A spin-1 Coulomb problem with Weyl spin–orbit coupling

In effective atomic units, H = ½p² + 1.5S·p − 1/r, with spin-1 matrices S. Enclose E, the lowest level with total angular momentum J = 3, in the 3D continuum.

Bounds are rounded outwards (lower ones down, upper ones up), and each ε up to which W ≥ 0 is proved is rounded down. Gaps and percentages come from the printed numbers.

Without the attraction, H₀ has the lowest band ½p² − √((1.5p_x)² + (1.5p_y)² + (1.5p_z)²). Its minimum is at |p| = 1.5, where the energy is E₀ = −1.5²/2 = −1.125.

Absorbing the coupling into a matrix gauge field costs at most (2.25 + 2.25)/2, so the diamagnetic inequality gives E ≥ −0.5 − 2.25 = −2.75. Giving 0.09p² to the attraction puts its lowest level in this sector, n = 3, at −(1/18)/0.18. Then the band of H₀ − 0.09p² starts at −1.5²/1.64 = −225/164. Together, E ≥ −1.6806. From above, the trial function r² e^(−λr) with nℓ = 3d has ⟨H⟩ = 0.5λ² − (1/3)λ, and λ = 0.33 gives E ≤ −0.0555.

To prove E ≥ ε, show that H − ε has no negative eigenvalue. For a share t of the kinetic energy, write H − ε = [t(p² + λ²)/2 − 1/r] + W. The bracket is diagonal in the Sturmians, which are Coulomb functions with the common exponent λ and ⟨1/r⟩ = 1, here times i^ℓ. Its entries are tλn − 1, with n = radial nodes + ℓ + 1, so only the first few are negative. If W ≥ 0, then W ≥ WP(PWP)⁻¹PW for any projector P (Aronszajn), and with P on a few Sturmians that leaves a finite matrix. For one function φ, with w = ⟨s, Wφ⟩ on each Sturmian s, the determinant changes sign, so that one negative eigenvalue is lifted, if ⟨φ, Wφ⟩ + Σw²/(tλn − 1) < 0. Sturmians left out of a table have w = 0.

Take t = 0.155, λ = 1.8 and ε = −1.59. Then the band of H₀ − 0.0775p² starts at −1.5²/1.69 = −225/169. That is at least ε + tλ²/2 = −1.3389, so W ≥ 0. For the single Sturmian φ with nℓ = 3d,
  Wφ = [4.563/r − 0.03 + 1.5S·p]φ.
The table has each operator's element between s and φ at λ = 1. By scaling, w is their sum with the weights −0.03/1.8 ≈ −0.016667 and 1.5, plus 4.563 for s = φ.
s (nℓ) | overlap | S·p | w | tλn − 1 | w²/(tλn − 1)
3d | 3 | 0 | 4.513 | −0.163 | −125.0
4d | −√6/2 | 0 | 0.02041 | 0.116 | 0.0036
4f | 0 | −√6 | −3.674 | 0.116 | 116.4
The last column and ⟨φ, Wφ⟩ = 4.513 add up to −4.1 < 0. That lifts the bracket's only negative entry, so E ≥ −1.59.

A mixture φ = Σ c·s does better, at t = 0.17, λ = 1.5 and ε = −1.552. Then the band of H₀ − 0.085p² starts at −1.5²/1.66 = −225/166. That covers ε + tλ²/2 = −1.36075. With ⟨X⟩ for ⟨s, Xφ⟩ at λ = 1.5,
  w = ⟨s, Wφ⟩ = 1.245·n·c + 0.427⟨1⟩ + 1.5⟨S·p⟩.
s (nℓ) | c | ⟨1⟩ | ⟨S·p⟩ | w | tλn − 1 | w²/(tλn − 1)
3d | 20 | 39.1835 | −26.9444 | 51.015 | −0.235 | −11075
4d | 1 | −13.66326 | 0 | −0.85421 | 0.02 | 36.484
4f | 11 | 29.3333 | −48.9898 | −6.1794 | 0.02 | 1909.2
5d | 0 | −1.2472 | 5.8797 | 8.2870 | 0.275 | 249.72
5f | 0 | −10.371 | −2.8284 | −8.6710 | 0.275 | 273.40
5g | 0 | 0 | −30.552 | −45.828 | 0.275 | 7637.1
Here Σ cw = 951.5 and the last column sums to −969.1. Their total is negative, so E ≥ −1.552.

Now P takes all Sturmians with n ≤ N. The upper bound is Rayleigh–Ritz's in the same shells, with its own λ, and both are checked in interval arithmetic.
N | functions | λ | t | lower | upper | gap/binding | seconds, given λ
3 | 1 | 1.8 | 0.155 | −1.59 | 0.0 | 4.4 | 0.009
4 | 3 | 1.8 | 0.143 | −1.545 | −0.91 | 1.8 | 0.009
5 | 6 | 1.7 | 0.14 | −1.514 | −1.422 | 0.26 | 0.007
7 | 12 | 1.7 | 0.132 | −1.4901 | −1.471 | 0.053 | 0.009
9 | 18 | 1.7 | 0.13 | −1.4839 | −1.4803 | 0.010 | 0.008
12 | 27 | 1.7 | 0.13 | −1.48242 | −1.48216 | 7.3e-4 | 0.008
16 | 39 | 1.7 | 0.13 | −1.4823160 | −1.4823098 | 1.7e-5 | 0.01
22 | 57 | 1.7 | 0.13 | −1.482313466 | −1.482313447 | 5.3e-8 | 0.01
The binding energy obeys 0.357313447 ≤ E₀ − E ≤ 0.357313466, and relative gaps use its lower end. The earlier lower bounds fall short of the best upper one by 355% (diamagnetic inequality), 55% (shared kinetic energy), 30% (one-function projection) and 20% (mixture).

Perturbation theory from −1/18 adds −4.5 (ℓ = 3) at second order. Its total, −4.56, is below the best lower bound by 861% of the binding energy.

At N = 16 and λ = 1.7, a small t leaves more Sturmians with tλn < 1, and a large t makes W ≥ 0 fail sooner:
t | 1/(tλ) | W ≥ 0 is proved up to ε = | lower
0.01 | 58.8 | −1.1509 | none found
0.03 | 19.6 | −1.2032 | none found
0.07 | 8.40 | −1.3109 | −1.482336
0.13 | 4.52 | −1.4810 | −1.4823160
0.26 | 2.26 | −1.8960 | −1.897

The best Ritz function's moments (uncertified), with the first trial's in brackets, are ⟨1/r⟩ ≈ 0.427 (0.110), ⟨r⟩ ≈ 2.60 (10.6) and ⟨S·p⟩ ≈ −1.69 (0). The weights of ℓ = 2, 3 and 4 are 0.3063, 0.4959 and 0.1978.

Other levels, bounded the same way:
sector | level | lower | upper | level − E ≥ | ≤
J = 1 | 1 | −2.11560 | −2.11559 | −0.63329 | −0.63327
J = 2 | 1 | −1.63427 | −1.63426 | −0.15196 | −0.15194

The sector's lowest level of H + gS·p is concave in g, and its slope is the mean ⟨S·p⟩. So the chords between lower bounds at ±g and E ≤ −1.482313447 enclose that mean.
g | lower at g | lower at −g | mean ≥ | ≤
0.4 | −2.237404464 | −0.883963316 | −1.89 | −1.49
0.04 | −1.550759924 | −1.415434565 | −1.712 | −1.671
0.005 | −1.490783536 | −1.473867890 | −1.6941 | −1.6891